Ground state of 6 particles with the inverse-cube repulsion 1/r³ on an oblate spheroid

6 identical classical particles lie on the spheroid ρ² + (z/0.25)² = 1 (ρ is the distance from the z axis). Each of the 15 pairs adds v = 1/r³, with r the straight-line distance. Enclose the lowest energy E₀ over all configurations.

Bounds are rounded outwards (lower ones down, upper ones up). Gaps come from the printed bounds.

The tangent in r² at r = 1.55 gives v ≥ 0.67134 − 0.16767r² (rounded outwards). All points lie in a ball of squared radius 1, so Σ_pairs r² ≤ 36, and E₀ ≥ 4.03. A regular 6-gon at ρ = 1 has the distances 1, 1.732, 2. Unrounded, they give v = 1.000000, 0.1924501, 0.1250000, so E₀ ≤ 7.5298.

The best of 600 numerical descents (point group D6h), with its particles grouped by place on the meridian, and with distances and energies from the unrounded positions:
particles | ρ | z | azimuths φ (°) | nearest r | Σv within
6 | 1 | 0 | 0 60 120 180 240 300 | 1 | 7.529701
The total, verified and rounded up, gives E₀ ≤ 7.5298.

Let K(x, x′) = Σ_m K_m(s, s′) cos m(φ − φ′), s being the place on the meridian. If each K_m is a positive semidefinite form in a few functions of s, then Σ_ij K, with i = j included, is a sum of squares. Subtracting it and sharing the one-body terms among the pairs gives E₀ ≥ 15 min [v − 2K(x, x′) + W(x) + W(x′)] with W = −K(x, x)/5. With functions adapted to the trial configuration above, a semidefinite program picks K at sampled positions, and the minimum is then bounded rigorously on small cells that cover all positions. Its dual, the relaxed optimum, is a pair distribution that no configuration need have. The table gives its (uncertified) particle count and mean z. Gaps are relative to 6a|v′(a)| = 18.0, with a = 1.00 the median nearest distance.
functions for m = 0, 1, … | relaxed optimum | lower bound | gap | seconds
2 1 1 | 6 at ≈0 | 5.89 | 9.1% | 4.2
4 1 1 1 | 6 at ≈0 | 7.071 | 2.5% | 4.0
5 3 2 1 1 | 6 at ≈0 | 7.5279 | 0.011% | 4.9

A harmonic costs nothing on a thin ring where its own sum vanishes. On the trial's largest row, the unrounded angles give Σ_ij cos m(φ − φ′) = 0 for m = 1 to 4. Most of the best kernel's gap of 0.0019 is lost in passing from sampled positions to whole cells.

In all, 7.5279 ≤ E₀ ≤ 7.5298, a gap of 0.011% against the tangent's 19%.